A renormalized lower bound for the spin-½ Heisenberg chain with a field along x

Each site n ∈ ℤ has a spin Sₙ of length ½ (ħ = 1), and

H = Σₙ [Sₙ·Sₙ₊₁ − 0.5 Sˣₙ].

Bound the ground-state energy per site, e, by consistent marginals that a matrix-product tensor compresses.

Bounds are rounded outwards (lower ones down, upper ones up). Gaps come from the printed numbers.

Turning every second spin by π about x makes the summand SˣₙSˣₙ₊₁ − SʸₙSʸₙ₊₁ − SᶻₙSᶻₙ₊₁ − 0.5 Sˣₙ, and all below is in that frame. Take the matrix-product state with A(↑) = [[7, 0], [0, 0]] and A(↓) = [[1, 4], [−4, 1]]. On the entries 11, 12, 22 of a symmetric M, its transfer map M → ΣAMAᵀ is [[50, 8, 16], [−4, −15, 4], [16, −8, 1]], with leading eigenvalue 54.56. Contracting with the left and right fixed points [[0.766, 0.031], [0.031, 0.234]] and [[0.766, −0.031], [−0.031, 0.234]] (shown rounded) gives ⟨SˣₙSˣₙ₊₁⟩ = −0.1126, ⟨SʸₙSʸₙ₊₁⟩ = 0.1233, ⟨SᶻₙSᶻₙ₊₁⟩ = 0.1661 and ⟨Sˣₙ⟩ = 0.0799, so e ≤ −0.4419. Bond dimension χ = 48 gives e ≤ −0.4577. The best product state found has −0.2813, which puts the correlation energy at about 0.1764. Gaps to −0.4577, in brackets below, are fractions of that.

Minimizing the energy over density matrices of a window whose left and right marginals agree gives e ≥ −0.75001 on 2 sites (166%), −0.520 on 3 (35%), −0.50001 on 4 (24%), −0.483 on 5 (14%), −0.474 on 6 (9.2%) and −0.474 on 7 (9.2%), the last in 3 s.

Beyond six sites, keep only ω = (1⊗W⊗1)ρ(1⊗W⊗1)ᵀ, of side 4χ², where W sends the inner spins to the product of their matrices: ↑↑ → [[49, 0], [0, 0]], ↑↓ → [[7, 28], [0, 0]], ↓↑ → [[7, 0], [−28, 0]], ↓↓ → [[−15, 8], [−8, −15]], and so on. If R and L multiply in one more spin's matrix on the right and on the left, the next length's ω′ ⪰ 0 has tr_right ω′ = (1⊗R)ω(1⊗R)ᵀ and tr_left ω′ = (L⊗1)ω(L⊗1)ᵀ. The state is also averaged over the rotation by π about x, which the six-site ρ must respect. The true state meets all these conditions whatever the tensor, so each entry below is a lower bound on e. A column ends when it stalls, closes the gap or reaches a preset length.

sites | side of ρ | the tensor above | a χ = 3 tensor with energy −0.4514 | a χ = 4 tensor with energy −0.4559
8 | 256 | −0.4677 (5.7%), 0.4 s | −0.4676 (5.6%), 0.6 s | −0.4676 (5.6%), 4 s
12 | 4096 | −0.4655 (4.4%), 0.5 s | −0.4626 (2.8%), 2 s | −0.4621 (2.5%), 13 s
16 | 65536 | −0.4654 (4.4%), 0.5 s | −0.4614 (2.1%), 3 s | −0.4609 (1.8%), 28 s
24 | 2²⁴ | not run | −0.4605 (1.6%), 5 s | −0.4594 (0.96%), 42 s
32 | 2³² | not run | −0.4604 (1.5%), 6 s | not run

Compression leaves a gap of 0.0017 at best in this table, 9.6 times smaller than the 0.0163 of seven full sites. A random χ = 2 tensor gives −0.471 (7.5%) on 12 sites. Altogether −0.4594 ≤ e ≤ −0.4577. The lower bound comes from the table's entry for 24 sites and χ = 4, and the upper from the state with χ = 48, by separate certificates that are not printed.

uncertified mean, in the turned frame | optimum on 24 sites, χ = 4 | a trial state of large χ
SˣₙSˣₙ₊₁ | −0.1342 | −0.1337
SʸₙSʸₙ₊₁ | 0.1475 | 0.1470
SᶻₙSᶻₙ₊₁ | 0.1478 | 0.1470
Sˣₙ | 0.0597 | 0.0600